Raising a lower bound with many small moment matrices: one C=O bond and one C–H σ bond of the cation O[CH+]F

The cation CH₂FO⁺ (SMILES O[CH+]F). Bond lengths in Å: O–C 1.22; C–H5 1.10. We keep 6 electrons in 6 localized RHF/cc-pVDZ orbitals, and freeze the other 18. Filled in the mean field: 1 = σ(O–C), 2 = σ(C–H5), 3 = π(O–C). Empty: 4 = π*(O–C), 5 = σ*(C–H5), 6 = σ*(O–C).

Let a_p and b_p remove an up and a down electron from orbital p, and E_pq = a_p†a_q + b_p†b_q. Then H = Σ h_pq E_pq + ½ Σ (pq|rs) (E_pq E_rs − δ_qr E_ps) is defined by these rounded integrals, with h_pq = h_qp and (pq|rs) = (qp|rs) = (rs|pq). Any others are set to zero. That can drop small repulsion integrals, apart from their mean field, which we add to h. With that and the rounding, this H is only a model of the active space. Energies are in millihartree.
h11 = −4630, h22 = −3325, h33 = −3548, h44 = −2971, h55 = −2313, h66 = −2948, h12 = −100, h15 = 6, h16 = −170, h25 = −349, h26 = 119, h34 = −86, h56 = 69
(11|11) = 927, (11|22) = 420, (11|33) = 676, (11|44) = 545, (11|55) = 400, (11|66) = 769, (22|22) = 738, (22|33) = 340, (22|44) = 490, (22|55) = 649, (22|66) = 457, (33|33) = 675, (33|44) = 474, (33|55) = 323, (33|66) = 597, (44|44) = 563, (44|55) = 449, (44|66) = 551, (55|55) = 641, (55|66) = 431, (66|66) = 710
(12|12) = 10, (13|13) = 82, (14|14) = 23, (15|15) = 11, (16|16) = 174, (23|23) = 7, (24|24) = 45, (25|25) = 152, (26|26) = 27, (34|34) = 110, (35|35) = 4, (36|36) = 33, (45|45) = 26, (46|46) = 42, (56|56) = 23
(11|12) = −6, (11|15) = −16, (11|16) = 95, (11|25) = 100, (11|26) = −44, (11|34) = 55, (11|56) = −2, (22|12) = 13, (22|15) = 20, (22|16) = −75, (22|25) = 35, (22|26) = 17, (22|34) = −81, (22|56) = −8, (33|12) = −5, (33|15) = −10, (33|16) = 117, (33|25) = 63, (33|26) = −35, (33|34) = 121, (33|56) = −5, (44|12) = 7, (44|15) = −2, (44|16) = −41, (44|25) = 113, (44|26) = −8, (44|34) = −45, (44|56) = 9, (55|12) = 7, (55|15) = 16, (55|16) = −68, (55|25) = −16, (55|26) = 17, (55|34) = −69, (55|56) = −8, (66|12) = −3, (66|15) = −12, (66|16) = 46, (66|25) = 110, (66|26) = −26, (66|34) = 25, (66|56) = 6
(12|15) = 8, (12|16) = −14, (12|25) = 8, (12|26) = −10, (12|34) = −10, (12|56) = −10, (13|23) = 5, (13|24) = −19, (13|35) = 2, (13|36) = 19, (13|45) = −12, (13|46) = 45, (14|23) = −7, (14|24) = 14, (14|35) = −5, (14|36) = 24, (14|45) = 10, (14|46) = −16, (15|16) = −5, (15|25) = −4, (15|26) = −8, (15|34) = −6, (15|56) = −13, (16|25) = −32, (16|26) = −13, (16|34) = 106, (16|56) = −11, (23|24) = −17, (23|35) = 5, (23|36) = −7, (23|45) = −12, (23|46) = 8, (24|35) = −11, (24|36) = 9, (24|45) = 30, (24|46) = −20, (25|26) = −6, (25|34) = −28, (25|56) = 16, (26|34) = −10, (26|56) = 17, (34|56) = −6, (35|36) = −4, (35|45) = −10, (35|46) = 5, (36|45) = 6, (36|46) = −3, (45|46) = −14

E₀ is the lowest energy of this finite-basis H for 6 electrons with total spin 0. ⟨H⟩ is linear in the moments γ_pq = ⟨E_pq⟩ and Γ(pq|rs) = ⟨E_pq E_rs⟩ − δ_qr γ_ps, the spin-free one- and two-electron reduced density matrices (RDMs). As H is real, we can take the state to be real, with γ_pq = γ_qp and Γ(pq|rs) = Γ(rs|pq) = Γ(qp|sr). Minimizing ⟨H⟩ over all values of the moments that meet a chosen set of necessary conditions is a semidefinite program, and gives a lower bound (the variational 2-RDM method, or bootstrap).

Our operators are the excitations E_pq, the triplet excitations M_pq = √6 b_p†a_q, the singlet pairs S_pq = b_q a_p + b_p a_q, the triplet pairs T_pq = √6 a_q a_p, the hole pairs S† and T†, and c_p = √2 a_p and c†. The square roots only clear fractions. Averaging a state over all directions of its spin leaves γ and Γ unchanged, so we always do so, for trial states too. Then γ and Γ determine the averages of our operators' products, through ⟨a_p†a_q⟩ = γ_pq/2, ⟨a_p†b_r†b_s a_q⟩ = [2Γ(pq|rs) + Γ(ps|rq)]/6 and ⟨a_p†a_r†a_s a_q⟩ = [Γ(pq|rs) − Γ(ps|rq)]/6, and the same with a and b exchanged.

The N-representability conditions that we impose are:
- Sum rules, two for the number of electrons and one for the total spin: Σ γ_pp = 6, Σ_r Γ(pq|rr) = 5γ_pq and Σ_r Γ(pr|rq) = −γ_pq.
- The square O†O has ⟨O†O⟩ ≥ 0 for every real combination O of the operators in a chosen basis, so that their moment matrix ⟨A†B⟩ is positive semidefinite. It has a block for each type of operator, and the constant 1 counts as type E. Complete blocks give the P (S, T), Q (S†, T†) and G (E, M) conditions.

For a cubic operator O, the three-body terms cancel in the anticommutator {O†, O} = O†O + OO†, which we take as its square. So ⟨{O†, O}⟩ ≥ 0 is one more condition on the same moments (Erdahl). Cubic operators in the basis get blocks of their own, with entries ⟨{A†, B}⟩. The blocks Ec and Ma hold the products E_pq c_r (spin 1/2) and M_pq a_r (spin 3/2), and if complete they give the T2 condition. Sc and Ta hold S_pq c_r (spin 1/2) and T_pq a_r (spin 3/2), and give T1. Not all are independent, as S_pq c_r + S_qr c_p + S_rp c_q = 0.

This H is small enough to diagonalize, so we do that first. To make a trial state, we take the main kets of the exact lowest state, and optimize and round their amplitudes. This trial state, which we don't normalize, gives an upper bound. In its kets, pq creates the singlet pair a_p†b_q† + a_q†b_p†, and pp creates a_p†b_p†.
ψ = 1000|11 22 33⟩ − 101|11 22 44⟩ − 85|11 33 55⟩ − 53|22 33 66⟩ − 49|11 22 34⟩ − 32|16 22 34⟩ − 28|11 33 44⟩ − 16|11 22 66⟩ + 16|13 22 46⟩ − 14|11 23 45⟩ − 11|16 22 44⟩ + 10|16 25 33⟩ − 9|11 33 66⟩ + 9|11 44 55⟩ − 7|11 24 36⟩ + 7|11 26 34⟩ − 7|22 33 44⟩ + 7|22 44 66⟩ + 6|12 33 44⟩ − 6|12 33 66⟩ − 5|11 25 33⟩ + 5|11 25 34⟩ + 5|11 33 56⟩ + 5|11 34 55⟩ − 5|12 33 55⟩ + 5|33 55 66⟩ + 4|11 25 44⟩ + 4|15 26 33⟩ + 3|11 26 44⟩ − 3|13 22 45⟩ + 3|16 34 55⟩ − 3|22 33 55⟩ + 2|11 22 56⟩ − 2|11 34 56⟩ + 2|11 44 66⟩ + 2|16 22 33⟩ + 2|22 33 56⟩ − 2|22 34 66⟩ + 2|33 44 66⟩ + |11 34 66⟩ − |13 46 55⟩ − |16 23 45⟩ − |16 25 44⟩ + |16 33 44⟩ + |16 44 55⟩ − |25 34 66⟩
Its energy is U ≈ −15175.252, and its correlation energy, counted from its first ket, is 55. The orbitals hold 1.99, 1.98, 1.97, 0.04, 0.02 and 0.01 electrons, each rounded separately. By the gap we mean U minus the lower bound, and by a gain or loss a rise or fall of the lower bound. We also use E₀ to judge our progress and decide when to stop.

We start with every linear and quadratic operator in the basis. The bound is then −15180.21.

Small matrices are cheaper than large ones, so instead of enlarging that basis we now choose small sets of operators of one type, and require each set's own moment matrix to be positive semidefinite. Sets may overlap. A step can start a new set, extend one, or merge two, and its cost is the number of new entries below the diagonal. At each step we look for moves that would rule out the current minimizer, and shortlist them by cheap estimates that use ψ. We try each candidate by solving again, and keep the one that gains most for its cost. Those that we show or work through are picked afterwards: the best of each sort of move, and a random sample of the others. Choices are made before rounding, and ties or very near ties are broken arbitrarily. Gains, losses and computed bounds follow from the rounded gaps, so a very small gain or loss shows as zero. Moments, matrix entries, weights and other diagnostics are each rounded from unrounded values, so they can disagree in the last digits, or show as zero when small. Numbers are computed in floating point unless they are called proved. Proved bounds are rounded outwards, and the windows between them come from the printed numbers, as do percentages. By the minimizer we mean the optimal moments, taken near their analytic centre if they aren't unique.

Step 1, showing only what we keep:
step | gap | choice | cost | gain
1 | 4.96 | start {M22a5, M32a4} | 1 | 0.44

The dual solution is a certificate: it writes ⟨H⟩ as the bound plus nonnegative terms, such as weighted squares. A term's slack is its value in ψ, so the slacks add up to the gap and show where the bound, or ψ, falls short. In a tight certificate, an operator's square can therefore have a large weight only if the operator nearly annihilates ψ. A certificate's split into squares isn't unique, so squares that we quote in different places can come from different splits.

Step 2. The gap is 4.52. We try 18 candidates, and show 6.
Slack in each block or other part of the certificate, leaving out any that rounds to zero: E 2.42, M 0.74, S 0.47, S† 0.31, T 0.11, T† 0.18, Ma 0.29.
Terms with most slack, taking at most one from each block: the square of E22 + 0.95 E55 − 0.57 E16 − 2.58 + … with weight 286 has 0.7; the square of M66 + 0.75 M11 + 0.47 M44 + 0.34 M16 + … with weight 67 has 0.37.
The off-diagonal moments that lower the minimizer's energy most, relative to ψ, are γ26 = −0.011 (−0.003 in ψ; coefficient 238 in ⟨H⟩, counting every term with this moment), Γ(16|16) = −0.115 (−0.104 in ψ; coefficient 174 in ⟨H⟩), Γ(16|34) = −0.159 (−0.155 in ψ; coefficient 212 in ⟨H⟩) and Γ(14|24) = −0.045 (−0.012 in ψ; coefficient 28 in ⟨H⟩).
candidate | a violated O | ⟨{O†, O}⟩ | in ψ | cost | gain
add M51a2 to {M22a5, M32a4} | M22a5 + 0.2 M32a4 − 0.01 M51a2 | −0.0010 | 0.0027 | 2 | 0.09
start {M23a5, M32a5} | M32a5 + 0.2 M23a5 | −0.0086 | 0.0057 | 1 | 0.13
start {M23a5, M32a5, M45a6} | M32a5 + 0.2 M45a6 + 0.1 M23a5 | −0.011 | 0.0044 | 3 | 0.20
start {M41a6, M42a6} | M41a6 − 0.3 M42a6 | −0.0059 | 0.0034 | 1 | 0.07
start {S24c5, S25c4} | S24c5 − 0.7 S25c4 | −0.0075 | 0.0066 | 1 | 0.03
start {S25c4, S55c3} | S25c4 + 0.1 S55c3 | −0.0045 | 0.0026 | 1 | 0.18
We start {S25c4, S55c3}.

Step 3. The gap is 4.34. We try 19 candidates, and show 6.
The minimizer has γ44 = 0.041 (0.036 in ψ) and γ55 = 0.0180 (0.0161 in ψ). For A = T24a5 and B = T35a6,
⟨{A†, A}⟩ = 6 − 3γ22 − 3γ44 − 3γ55 + Γ(22|44) + Γ(22|55) − Γ(24|42) − Γ(25|52) + Γ(44|55) − Γ(45|54) = −0.0025
⟨{A†, B}⟩ = −Γ(23|46) + Γ(26|43) = −0.008, ⟨{B†, B}⟩ = 6 − 3γ33 − 3γ55 − 3γ66 + Γ(33|55) + Γ(33|66) − Γ(35|53) − Γ(36|63) + Γ(55|66) − Γ(56|65) = 0.10
So O = A + 0.1B has ⟨{O†, O}⟩ = −0.0031, against 0.0010 in ψ.
candidate | a violated O | ⟨{O†, O}⟩ | in ψ | cost | gain
add M51a2 to {M22a5, M32a4} | M22a5 + 0.2 M32a4 − 0.01 M51a2 | −0.0010 | 0.0027 | 2 | 0.08
add S22c4 to {S25c4, S55c3} | S25c4 + 0.1 S22c4 + 0.1 S55c3 | −0.0025 | 0.0022 | 2 | 0.17
start {S22c5, S44c5} | S22c5 + 0.03 S44c5 | −0.0047 | 0.0012 | 1 | 0.14
start {S24c5, S36c5} | S24c5 + 0.3 S36c5 | −0.0035 | 0.0020 | 1 | 0.03
start {T12a4, T13a6} | T13a6 − 0.1 T12a4 | −0.0031 | 0.0010 | 1 | 0.07
start {T24a5, T35a6} | T24a5 + 0.1 T35a6 | −0.0031 | 0.0010 | 1 | 0.07
We start {S22c5, S44c5}.

Step 4. The gap is 4.20. We try 19 candidates, and show 6.
The minimizer has Γ(23|42) = 0.089 (0.084 in ψ; coefficient −34 in ⟨H⟩) and γ44 = 0.041 (0.036 in ψ). For A = S24c5, B = S23c5 and C = S36c5,
⟨{A†, A}⟩ = 4 − 2γ22 − 2γ44 − 2γ55 + 2Γ(22|44) + Γ(22|55) + 2Γ(24|42) + Γ(44|55) = 0.000
⟨{A†, B}⟩ = −2γ34 + 2Γ(22|34) + 2Γ(23|42) + Γ(34|55) = 0.005, ⟨{B†, B}⟩ = 4 − 2γ22 − 2γ33 − 2γ55 + 2Γ(22|33) + Γ(22|55) + 2Γ(23|32) + Γ(33|55) = 0.007
⟨{A†, C}⟩ = 2Γ(23|46) + 2Γ(26|43) = −0.016, ⟨{B†, C}⟩ = −2γ26 + 2Γ(23|36) + 2Γ(26|33) + Γ(26|55) = 0.009, ⟨{C†, C}⟩ = 4 − 2γ33 − 2γ55 − 2γ66 + Γ(33|55) + 2Γ(33|66) + 2Γ(36|63) + Γ(55|66) = 0.06
So O = A − 0.6B + 0.3C has ⟨{O†, O}⟩ = −0.011, against 0.0029 in ψ.
candidate | a violated O | ⟨{O†, O}⟩ | in ψ | cost | gain
add M55a6 to {M22a5, M32a4} | M22a5 − 0.5 M55a6 + 0.2 M32a4 | −0.0026 | 0.0020 | 2 | 0.14
add S55c4 to {S25c4, S55c3} | S25c4 + 0.14 S55c3 − 0.01 S55c4 | −0.0014 | 0.0018 | 2 | 0.11
add S66c5 to {S22c5, S44c5} | S22c5 + 0.03 S44c5 + 0.02 S66c5 | −0.0031 | 0.0015 | 2 | 0.20
start {S23c5, S24c5, S36c5} | S24c5 − 0.6 S23c5 + 0.3 S36c5 | −0.011 | 0.0029 | 3 | 0.10
start {T12a4, T13a6} | T13a6 − 0.1 T12a4 | −0.0037 | 0.0010 | 1 | 0.10
start {T13a6, T23a6} | T13a6 − 0.2 T23a6 | −0.0044 | 0.0010 | 1 | 0.11
We start {T13a6, T23a6}.

Step 5. The gap is 4.09. We try 18 candidates, and show 6.
The minimizer has γ44 = 0.040 (0.036 in ψ) and Γ(23|42) = 0.089 (0.084 in ψ; coefficient −34 in ⟨H⟩). For A = S24c5, B = S23c5, C = S25c4 and D = S36c5,
⟨{A†, A}⟩ = 4 − 2γ22 − 2γ44 − 2γ55 + 2Γ(22|44) + Γ(22|55) + 2Γ(24|42) + Γ(44|55) = −0.004
⟨{A†, B}⟩ = −2γ34 + 2Γ(22|34) + 2Γ(23|42) + Γ(34|55) = 0.007, ⟨{B†, B}⟩ = 4 − 2γ22 − 2γ33 − 2γ55 + 2Γ(22|33) + Γ(22|55) + 2Γ(23|32) + Γ(33|55) = 0.008
⟨{A†, C}⟩ = −2 + γ22 + γ44 + γ55 − Γ(22|44) − Γ(22|55) − Γ(24|42) − Γ(25|52) + Γ(45|54) = 0.003, ⟨{B†, C}⟩ = γ34 − Γ(22|34) − Γ(23|42) + Γ(35|54) = −0.004, ⟨{C†, C}⟩ = 4 − 2γ22 − 2γ44 − 2γ55 + Γ(22|44) + 2Γ(22|55) + 2Γ(25|52) + Γ(44|55) = 0.003
⟨{A†, D}⟩ = 2Γ(23|46) + 2Γ(26|43) = −0.015, ⟨{B†, D}⟩ = −2γ26 + 2Γ(23|36) + 2Γ(26|33) + Γ(26|55) = 0.010, ⟨{C†, D}⟩ = −Γ(23|46) − Γ(26|43) = 0.007, ⟨{D†, D}⟩ = 4 − 2γ33 − 2γ55 − 2γ66 + Γ(33|55) + 2Γ(33|66) + 2Γ(36|63) + Γ(55|66) = 0.05
So O = A − 0.5B − 0.5C + 0.3D has ⟨{O†, O}⟩ = −0.023, against 0.0029 in ψ.
candidate | a violated O | ⟨{O†, O}⟩ | in ψ | cost | gain
add S23c5 to {S25c4, S55c3} | S25c4 + 0.5 S23c5 + 0.2 S55c3 | −0.0036 | 0.0028 | 2 | 0.10
add S66c5 to {S22c5, S44c5} | S22c5 + 0.03 S44c5 + 0.02 S66c5 | −0.0035 | 0.0015 | 2 | 0.26
start {S23c5, S24c5, S25c4, S36c5} | S24c5 − 0.5 S23c5 − 0.5 S25c4 + 0.3 S36c5 | −0.023 | 0.0029 | 6 | 0.20
start {S24c5, S35c2} | S24c5 + 0.3 S35c2 | −0.0051 | 0.0032 | 1 | 0.02
start {S24c5, S35c6} | S24c5 − 0.1 S35c6 | −0.0047 | 0.0026 | 1 | 0.02
start {S24c5, S36c5} | S24c5 + 0.2 S36c5 | −0.0076 | 0.0013 | 1 | 0.08
We add S66c5 to {S22c5, S44c5}.

Step 6. The gap is 3.83. We try 19 candidates, and show 6.
The minimizer has γ44 = 0.040 (0.036 in ψ) and Γ(22|44) = 0.0634 (0.0658 in ψ). For A = S24c5, B = S25c4 and C = S36c5,
⟨{A†, A}⟩ = 4 − 2γ22 − 2γ44 − 2γ55 + 2Γ(22|44) + Γ(22|55) + 2Γ(24|42) + Γ(44|55) = −0.004
⟨{A†, B}⟩ = −2 + γ22 + γ44 + γ55 − Γ(22|44) − Γ(22|55) − Γ(24|42) − Γ(25|52) + Γ(45|54) = 0.002, ⟨{B†, B}⟩ = 4 − 2γ22 − 2γ44 − 2γ55 + Γ(22|44) + 2Γ(22|55) + 2Γ(25|52) + Γ(44|55) = 0.002
⟨{A†, C}⟩ = 2Γ(23|46) + 2Γ(26|43) = −0.014, ⟨{B†, C}⟩ = −Γ(23|46) − Γ(26|43) = 0.007, ⟨{C†, C}⟩ = 4 − 2γ33 − 2γ55 − 2γ66 + Γ(33|55) + 2Γ(33|66) + 2Γ(36|63) + Γ(55|66) = 0.05
So O = A − 0.4B + 0.3C has ⟨{O†, O}⟩ = −0.011, against 0.0024 in ψ.
candidate | a violated O | ⟨{O†, O}⟩ | in ψ | cost | gain
add M55a6 to {M22a5, M32a4} | M22a5 − 0.6 M55a6 + 0.2 M32a4 | −0.0030 | 0.0021 | 2 | 0.14
add S25c3 to {S25c4, S55c3} | S25c4 − 0.6 S25c3 + 0.2 S55c3 | −0.0026 | 0.0031 | 2 | 0.12
start {S11c6, S15c2, S26c1} | S15c2 − 0.9 S11c6 + 0.7 S26c1 | −0.012 | 0.0049 | 3 | 0.11
start {S23c5, S24c5} | S24c5 − 0.4 S23c5 | −0.0073 | 0.0034 | 1 | 0.06
start {S24c5, S25c4, S36c5} | S24c5 − 0.4 S25c4 + 0.3 S36c5 | −0.011 | 0.0024 | 3 | 0.08
start {S24c5, S36c5} | S24c5 + 0.2 S36c5 | −0.0069 | 0.0013 | 1 | 0.07
We start {S24c5, S36c5}.

Step 7. The gap is 3.76. We try 19 candidates, and show 6.
candidate | a violated O | ⟨{O†, O}⟩ | in ψ | cost | gain
add S23c5 to {S24c5, S36c5} | S23c5 − S24c5 − 0.4 S36c5 | −0.013 | 0.0071 | 2 | 0.13
start {M52a4, M53a5} | M53a5 − 0.2 M52a4 | −0.0067 | 0.0021 | 1 | 0.14
start {S11c6, S15c2, S25c1, S26c1} | S11c6 − S26c1 − 0.9 S15c2 + 0.9 S25c1 | −0.030 | 0.0088 | 6 | 0.15
start {S11c6, S25c1, S26c1} | S11c6 + 0.9 S25c1 − 0.9 S26c1 | −0.016 | 0.0064 | 3 | 0.10
start {S22c4, S23c5, S45c2} | S23c5 + 0.9 S45c2 − 0.2 S22c4 | −0.012 | 0.0031 | 3 | 0.15
start {T23a5, T35a6} | T23a5 − 0.2 T35a6 | −0.0022 | 0.0029 | 1 | 0.04
We start {M52a4, M53a5}.

Step 8. The gap is 3.62. We try 19 candidates, and show 7.
The minimizer has Γ(22|66) = 0.022 (0.027 in ψ) and γ66 = 0.0159 (0.0146 in ψ). For A = S11c6, B = S26c1, C = S15c2 and D = S22c6,
⟨{A†, A}⟩ = 8 − 8γ11 − 4γ66 + 4Γ(11|11) + 4Γ(11|66) = 0.003
⟨{A†, B}⟩ = 2γ12 − 2Γ(11|12) − 2Γ(12|66) − 2Γ(16|62) = 0.0065, ⟨{B†, B}⟩ = 4 − 2γ11 − 2γ22 − 2γ66 + Γ(11|22) + Γ(11|66) + 2Γ(22|66) + 2Γ(26|62) = 0.005
⟨{A†, C}⟩ = 2Γ(15|62) = 0.0029, ⟨{B†, C}⟩ = γ56 − Γ(11|56) − Γ(15|61) − Γ(22|56) − Γ(25|62) = −0.0020, ⟨{C†, C}⟩ = 4 − 2γ11 − 2γ22 − 2γ55 + Γ(11|22) + 2Γ(11|55) + 2Γ(15|51) + Γ(22|55) = 0.000
⟨{A†, D}⟩ = 4Γ(12|12) = 0.012, ⟨{B†, D}⟩ = 2γ12 − 2Γ(12|22) + 2Γ(16|62) = −0.011, ⟨{C†, D}⟩ = −2Γ(12|56) − 2Γ(16|52) = −0.001, ⟨{D†, D}⟩ = 8 − 8γ22 − 4γ66 + 4Γ(22|22) + 4Γ(22|66) = 0.10
So O = A − 0.9B − 0.7C − 0.2D has ⟨{O†, O}⟩ = −0.016, against 0.0071 in ψ.
candidate | a violated O | ⟨{O†, O}⟩ | in ψ | cost | gain
add M55a6 to {M22a5, M32a4} | M22a5 − 0.6 M55a6 + 0.2 M32a4 | −0.0027 | 0.0021 | 2 | 0.10
add S23c5 to {S24c5, S36c5} | S24c5 − 0.8 S23c5 + 0.3 S36c5 | −0.011 | 0.0040 | 2 | 0.17
start {S11c6, S15c2, S22c6, S26c1} | S11c6 − 0.9 S26c1 − 0.7 S15c2 − 0.2 S22c6 | −0.016 | 0.0071 | 6 | 0.17
start {S11c6, S22c6, S26c1} | S11c6 − 0.9 S26c1 − 0.2 S22c6 | −0.0092 | 0.0066 | 3 | 0.07
start {S22c4, S23c5, S24c5, S36c5} | S23c5 − S24c5 − 0.3 S36c5 − 0.2 S22c4 | −0.019 | 0.0029 | 6 | 0.23
start {S23c5, S24c5} | S24c5 − 0.7 S23c5 | −0.0048 | 0.0048 | 1 | 0.03
start {T23a5, T45a6} | T23a5 − 0.02 T45a6 | −0.0014 | 0.00071 | 1 | 0.01
We add S23c5 to {S24c5, S36c5}.

Step 9. The gap is 3.45. We try 19 candidates, and show 5.
candidate | a violated O | ⟨{O†, O}⟩ | in ψ | cost | gain
add M51a2 to {M22a5, M32a4} | M22a5 + 0.2 M32a4 − 0.01 M51a2 | −0.00081 | 0.0027 | 2 | 0.06
add M55a6 to {M22a5, M32a4} | M22a5 − 0.6 M55a6 + 0.2 M32a4 | −0.0025 | 0.0021 | 2 | 0.10
add M22a4 to {M52a4, M53a5} | M53a5 + 0.6 M22a4 − 0.3 M52a4 | −0.0020 | 0.0029 | 2 | 0.07
add S26c5 to {S22c5, S44c5, S66c5} | S22c5 + S26c5 + 0.03 S44c5 | −0.0088 | 0.0075 | 3 | 0.06
start {S11c6, S25c1, S26c1} | S11c6 − 0.9 S26c1 + 0.8 S25c1 | −0.018 | 0.0062 | 3 | 0.13
We add M55a6 to {M22a5, M32a4}.

Step 10. The gap is 3.35. We try 18 candidates, and show 5.
Terms with most slack: the square of E16 + 0.57 E34 − 0.22 E22 + 0.2 + … with weight 428 has 0.38; the square of M66 − 0.81 M16 + 0.74 M11 − 0.59 M22 + … with weight 24 has 0.32.
Off the diagonal, the energy is lowered most by γ26 = −0.014 (−0.003 in ψ; coefficient 238 in ⟨H⟩), Γ(33|34) = −0.102 (−0.096 in ψ; coefficient 242 in ⟨H⟩), Γ(16|16) = −0.112 (−0.104 in ψ; coefficient 174 in ⟨H⟩) and Γ(16|34) = −0.160 (−0.155 in ψ; coefficient 212 in ⟨H⟩).
The minimizer has Γ(35|53) = −0.0123 (−0.0156 in ψ; coefficient 4 in ⟨H⟩) and Γ(55|55) = 0.0155 (0.0145 in ψ). For A = M53a5, B = M52a4 and C = M23a5,
⟨{A†, A}⟩ = 3γ55 − Γ(33|55) − 2Γ(35|53) − 3Γ(55|55) = 0.0048
⟨{A†, B}⟩ = Γ(23|45) − Γ(25|43) = 0.0256, ⟨{B†, B}⟩ = 3γ55 + Γ(22|44) − 2Γ(22|55) − Γ(24|42) − Γ(25|52) − 2Γ(44|55) − Γ(45|54) = 0.136
⟨{A†, C}⟩ = 3γ25 − Γ(23|35) − 2Γ(25|33) − 3Γ(25|55) = −0.0142, ⟨{B†, C}⟩ = 0, ⟨{C†, C}⟩ = 3γ22 − 2Γ(22|33) − 2Γ(22|55) − Γ(23|32) − Γ(25|52) + Γ(33|55) − Γ(35|53) = 0.13
So O = A − 0.2B + 0.1C has ⟨{O†, O}⟩ = −0.0015, against 0.0013 in ψ.
candidate | a violated O | ⟨{O†, O}⟩ | in ψ | cost | gain
add M22a4 to {M52a4, M53a5} | M53a5 + 0.5 M22a4 − 0.2 M52a4 | −0.0015 | 0.0015 | 2 | 0.05
add M23a5 to {M52a4, M53a5} | M53a5 − 0.2 M52a4 + 0.1 M23a5 | −0.0015 | 0.0013 | 2 | 0.05
add M12a5 to {M22a5, M32a4, M55a6} | M22a5 + 0.8 M12a5 − 0.6 M55a6 + 0.2 M32a4 | −0.0067 | 0.0052 | 3 | 0.07
add S55c6 to {S22c5, S44c5, S66c5} | S22c5 + 0.03 S44c5 + 0.01 S55c6 + 0.01 S66c5 | −0.00073 | 0.00058 | 3 | 0.07
start {S11c6, S25c1, S26c1} | S11c6 + 0.7 S25c1 − 0.7 S26c1 | −0.015 | 0.0047 | 3 | 0.12
We start {S11c6, S25c1, S26c1}.

Step 11. The gap is 3.23. We try 22 candidates, and show 5.
Slack by part: E 1.50, M 0.43, S 0.17, S† 0.25, T 0.01, T† 0.31, Ma 0.26, Sc 0.23, Ta 0.07.
The minimizer has Γ(12|55) = 0.0023 (0.0013 in ψ; coefficient 14 in ⟨H⟩) and γ12 = 0.0017 (0.0021 in ψ; coefficient −200 in ⟨H⟩). For A = M22a5, B = M12a5 and C = M32a4,
⟨{A†, A}⟩ = 3γ22 − 3Γ(22|22) − Γ(22|55) − 2Γ(25|52) = 0.0046
⟨{A†, B}⟩ = 3γ12 − 3Γ(12|22) − 2Γ(12|55) − Γ(15|52) = −0.0033, ⟨{B†, B}⟩ = 3γ11 − 2Γ(11|22) − 2Γ(11|55) − Γ(12|21) − Γ(15|51) + Γ(22|55) − Γ(25|52) = 0.0059
⟨{A†, C}⟩ = −2Γ(23|45) − Γ(25|43) = −0.0197, ⟨{B†, C}⟩ = −2Γ(13|45) − Γ(15|43) = −0.005, ⟨{C†, C}⟩ = 3γ33 − 2Γ(22|33) + Γ(22|44) − Γ(23|32) − Γ(24|42) − 2Γ(33|44) − Γ(34|43) = 0.096
So O = A + 0.6B + 0.2C has ⟨{O†, O}⟩ = −0.0025, against 0.0046 in ψ.
candidate | a violated O | ⟨{O†, O}⟩ | in ψ | cost | gain
add M22a4 to {M52a4, M53a5} | M53a5 + 0.6 M22a4 − 0.2 M52a4 | −0.0015 | 0.0018 | 2 | 0.06
add M12a5 to {M22a5, M32a4, M55a6} | M22a5 + 0.6 M12a5 + 0.2 M32a4 | −0.0025 | 0.0046 | 3 | 0.07
add S56c2 to {S22c5, S44c5, S66c5} | S22c5 − 0.7 S56c2 + 0.03 S44c5 | −0.0021 | 0.0036 | 3 | 0.06
start {T13a4, T23a4} | T23a4 + 0.8 T13a4 | −0.0045 | 0.0026 | 1 | 0.02
start {T23a5, T45a6} | T23a5 − 0.02 T45a6 | −0.0010 | 0.00071 | 1 | 0.01
We add M22a4 to {M52a4, M53a5}.

Step 12. The gap is 3.17. We try 20 candidates, and show 7.
The minimizer has γ55 = 0.0173 (0.0161 in ψ). For A = S22c5, B = S44c5, C = S55c6 and D = S66c5,
⟨{A†, A}⟩ = 8 − 8γ22 − 4γ55 + 4Γ(22|22) + 4Γ(22|55) = 0.00863
⟨{A†, B}⟩ = 4Γ(24|24) = −0.232, ⟨{B†, B}⟩ = 8 − 8γ44 − 4γ55 + 4Γ(44|44) + 4Γ(44|55) = 7.76
⟨{A†, C}⟩ = −4Γ(25|26) = −0.088, ⟨{B†, C}⟩ = −4Γ(45|46) = 0.01, ⟨{C†, C}⟩ = 8 − 8γ55 − 4γ66 + 4Γ(55|55) + 4Γ(55|66) = 7.88
⟨{A†, D}⟩ = 4Γ(26|26) = −0.116, ⟨{B†, D}⟩ = 4Γ(46|46) = 0.02, ⟨{C†, D}⟩ = 4γ56 − 4Γ(55|56) − 4Γ(56|66) = 0.00, ⟨{D†, D}⟩ = 8 − 4γ55 − 8γ66 + 4Γ(55|66) + 4Γ(66|66) = 7.86
So O = A + 0.03B + 0.01C + 0.01D has ⟨{O†, O}⟩ = −0.00079, against 0.00058 in ψ.
candidate | a violated O | ⟨{O†, O}⟩ | in ψ | cost | gain
add M52a5 to {M22a5, M32a4, M55a6} | M22a5 + 0.6 M52a5 + 0.2 M32a4 | −0.0014 | 0.0037 | 3 | 0.04
add S55c6 to {S22c5, S44c5, S66c5} | S22c5 + 0.03 S44c5 + 0.01 S55c6 + 0.01 S66c5 | −0.00079 | 0.00058 | 3 | 0.07
add S22c4 to {S23c5, S24c5, S36c5} | S23c5 − S24c5 − 0.3 S36c5 − 0.2 S22c4 | −0.0038 | 0.0029 | 3 | 0.05
add S46c5 to {S23c5, S24c5, S36c5} | S24c5 − 0.4 S23c5 + 0.3 S36c5 − 0.02 S46c5 | −0.0018 | 0.0016 | 3 | 0.05
start {T13a4, T23a4} | T23a4 + 0.8 T13a4 | −0.0043 | 0.0026 | 1 | 0.01
start {T15a6, T25a6} | T15a6 − 0.8 T25a6 | −0.0043 | 0.0026 | 1 | 0.01
start {T23a5, T45a6} | T23a5 − 0.02 T45a6 | −0.00089 | 0.00071 | 1 | 0.01
We add S55c6 to {S22c5, S44c5, S66c5}.

Step 13. The gap is 3.10. We try 20 candidates, and show 5.
The minimizer has Γ(12|55) = 0.0024 (0.0013 in ψ; coefficient 14 in ⟨H⟩) and Γ(23|45) = 0.0148 (0.0128 in ψ; coefficient −24 in ⟨H⟩). For A = M22a5, B = M12a5 and C = M32a4,
⟨{A†, A}⟩ = 3γ22 − 3Γ(22|22) − Γ(22|55) − 2Γ(25|52) = 0.0048
⟨{A†, B}⟩ = 3γ12 − 3Γ(12|22) − 2Γ(12|55) − Γ(15|52) = −0.0032, ⟨{B†, B}⟩ = 3γ11 − 2Γ(11|22) − 2Γ(11|55) − Γ(12|21) − Γ(15|51) + Γ(22|55) − Γ(25|52) = 0.0060
⟨{A†, C}⟩ = −2Γ(23|45) − Γ(25|43) = −0.0199, ⟨{B†, C}⟩ = −2Γ(13|45) − Γ(15|43) = −0.005, ⟨{C†, C}⟩ = 3γ33 − 2Γ(22|33) + Γ(22|44) − Γ(23|32) − Γ(24|42) − 2Γ(33|44) − Γ(34|43) = 0.095
So O = A + 0.6B + 0.2C has ⟨{O†, O}⟩ = −0.0022, against 0.0046 in ψ.
candidate | a violated O | ⟨{O†, O}⟩ | in ψ | cost | gain
add M12a5 to {M22a5, M32a4, M55a6} | M22a5 + 0.6 M12a5 + 0.2 M32a4 | −0.0022 | 0.0046 | 3 | 0.06
add M51a2 to {M22a5, M32a4, M55a6} | M22a5 − 0.3 M55a6 + 0.2 M32a4 − 0.01 M51a2 | −0.00083 | 0.0018 | 3 | 0.05
add S56c2 to {S22c5, S44c5, S55c6, S66c5} | S22c5 − 0.8 S56c2 + 0.03 S44c5 | −0.0024 | 0.0044 | 4 | 0.06
start {S14c6, S46c1} | S14c6 − 0.3 S46c1 | −0.0011 | 0.0013 | 1 | 0.00
start {T13a4, T23a4} | T23a4 + 0.8 T13a4 | −0.0039 | 0.0026 | 1 | 0.01
We add M12a5 to {M22a5, M32a4, M55a6}.

Step 14. The gap is 3.04. We try 21 candidates, and show 5.
The minimizer has Γ(22|26) = −0.017 (−0.003 in ψ; coefficient 34 in ⟨H⟩). For A = M22a3, B = M31a6 and C = M23a6,
⟨{A†, A}⟩ = 3γ22 − 3Γ(22|22) − Γ(22|33) − 2Γ(23|32) = 0.0005
⟨{A†, B}⟩ = 0, ⟨{B†, B}⟩ = 3γ33 − 2Γ(11|33) + Γ(11|66) − Γ(13|31) − Γ(16|61) − 2Γ(33|66) − Γ(36|63) = 0.002
⟨{A†, C}⟩ = 3Γ(22|26) + Γ(23|36) − Γ(26|33) = −0.0136, ⟨{B†, C}⟩ = −3Γ(13|23) = −0.010, ⟨{C†, C}⟩ = 3γ22 − 2Γ(22|33) − 2Γ(22|66) − Γ(23|32) − Γ(26|62) + Γ(33|66) − Γ(36|63) = 0.095
So O = A + 0.5B + 0.2C has ⟨{O†, O}⟩ = −0.0026, against 0.0057 in ψ.
candidate | a violated O | ⟨{O†, O}⟩ | in ψ | cost | gain
add S12c5 to {S22c5, S44c5, S55c6, S66c5} | S12c5 + 0.9 S22c5 + 0.05 S44c5 | −0.0050 | 0.0053 | 4 | 0.09
start {M21a4, M22a3, M23a6, M63a6} | M22a3 + 0.3 M21a4 + 0.3 M23a6 + 0.2 M63a6 | −0.0044 | 0.0058 | 6 | 0.06
start {M22a3, M23a6} | M22a3 + 0.1 M23a6 | −0.0013 | 0.0041 | 1 | 0.02
start {M22a3, M23a6, M31a6} | M22a3 + 0.5 M31a6 + 0.2 M23a6 | −0.0026 | 0.0057 | 3 | 0.04
start {T23a5, T45a6} | T23a5 − 0.02 T45a6 | −0.0012 | 0.00071 | 1 | 0.01
We add S12c5 to {S22c5, S44c5, S55c6, S66c5}.

Step 15. The gap is 2.952. We try 20 candidates, and show 6.
The minimizer has γ44 = 0.040 (0.036 in ψ). For A = T14a6 and B = T12a3,
⟨{A†, A}⟩ = 6 − 3γ11 − 3γ44 − 3γ66 + Γ(11|44) + Γ(11|66) − Γ(14|41) − Γ(16|61) + Γ(44|66) − Γ(46|64) = 0.0007
⟨{A†, B}⟩ = Γ(24|36) − Γ(26|34) = −0.096, ⟨{B†, B}⟩ = 6 − 3γ11 − 3γ22 − 3γ33 + Γ(11|22) + Γ(11|33) − Γ(12|21) − Γ(13|31) + Γ(22|33) − Γ(23|32) = 5.82
So O = A + 0.02B has ⟨{O†, O}⟩ = −0.00081, against 0.00071 in ψ.
candidate | a violated O | ⟨{O†, O}⟩ | in ψ | cost | gain
add S46c5 to {S23c5, S24c5, S36c5} | S24c5 − 0.4 S23c5 + 0.3 S36c5 − 0.03 S46c5 | −0.0020 | 0.0025 | 3 | 0.061
add S33c6 to {S11c6, S25c1, S26c1} | S11c6 − 0.7 S26c1 − 0.2 S33c6 | −0.0014 | 0.0044 | 3 | 0.039
start {M11a4, M62a4, M64a6} | M64a6 − 0.6 M11a4 − 0.1 M62a4 | −0.0018 | 0.0030 | 3 | 0.017
start {M22a5, M32a4, M43a5, M52a5} | M52a5 + 0.8 M22a5 + 0.2 M32a4 + 0.2 M43a5 | −0.0041 | 0.0028 | 6 | 0.081
start {T12a3, T14a6} | T14a6 + 0.02 T12a3 | −0.00081 | 0.00071 | 1 | 0.006
start {T23a5, T35a6, T45a6} | T23a5 − 0.1 T35a6 − 0.01 T45a6 | −0.0014 | 0.00081 | 3 | 0.017
We add S46c5 to {S23c5, S24c5, S36c5}.

Steps 16 to 21, showing only what we keep:
step | gap | choice | cost | gain
16 | 2.891 | add M65a6 to {M12a5, M22a5, M32a4, M55a6} | 4 | 0.060
17 | 2.831 | add S22c4 to {S23c5, S24c5, S36c5, S46c5} | 4 | 0.059
18 | 2.772 | add S33c6 to {S11c6, S25c1, S26c1} | 3 | 0.036
19 | 2.736 | add S56c2 to {S12c5, S22c5, S44c5, S55c6, S66c5} | 5 | 0.061
20 | 2.675 | start {T12a4, T14a6, T23a5, T23a6} | 6 | 0.065
21 | 2.610 | add S36c4 to {S11c6, S25c1, S26c1, S33c6} | 4 | 0.039

We stop here, because our limited search finds no candidate that gains much for its cost, though a wider one might. We end with 8 sets and 56 entries, for which the bound is −15177.823 and the gap is 2.571:
set | loss if removed
M22a4, M52a4, M53a5 | 0.278
M12a5, M22a5, M32a4, M55a6, M65a6 | 0.361
S25c4, S55c3 | 0.000
S22c4, S23c5, S24c5, S36c5, S46c5 | 0.49
S12c5, S22c5, S44c5, S55c6, S56c2, S66c5 | 0.72
S11c6, S25c1, S26c1, S33c6, S36c4 | 0.098
T13a6, T23a6 | 0.373
T12a4, T14a6, T23a5, T23a6 | 0.063
Merging all the sets of each type would take 191 entries and leave a gap of 2.516.

Completing every cubic block would leave a gap of 0.188.

The sum-of-squares certificate for the conditions that we chose, rounded to rational numbers and verified in exact arithmetic, proves E₀ ≥ −15177.824. These are some of its main squares:
weight | operator | slack
687 | E16 + 0.21 E34 + 0.12 E33 − 0.1 E22 + … | 0.27
150 | E34 − 0.48 E22 − 0.45 E55 + 1.39 + … | 0.21
107 | S22c5 + 0.28 S12c5 − 0.14 S56c2 + 0.03 S44c5 + … | 0.09
74 | M22a5 + 0.42 M12a5 − 0.34 M55a6 + 0.22 M32a4 + … | 0.21
42 | S24c5 − 0.38 S23c5 + 0.3 S36c5 + 0.07 S22c4 + … | 0.06
40 | M53a5 + 0.51 M22a4 − 0.24 M52a4 | 0.07
To see why S22c5 and S44c5 go together, note that (S22c5)†|11 33 44⟩ = (S44c5)†|11 22 33⟩. These kets have amplitudes −28 and 1000 in ψ, so they cancel in the adjoint of S22c5 + 0.028 S44c5. Its square averages to 0.0012 in ψ, against 0.0073 for S22c5 alone.
Since S24c5 takes an electron from the nearly empty σ*(C–H5), and its adjoint puts an electron into the nearly full σ(C–H5), both nearly annihilate ψ, and its square averages to only 0.0030 there.
Since M52a4 takes an electron from the nearly empty π*(O–C), and its adjoint takes an electron from the nearly empty σ*(C–H5), both nearly annihilate ψ, and its square averages to only 0.14 there.

With the trial state, we have proved −15177.824 ≤ E₀ ≤ −15175.252, a window of 2.572, or 4.7% of ψ's correlation energy. Our earlier diagonalization gave E₀ ≈ −15175.362, so the lower bound is off by 2.462 and the upper by 0.110.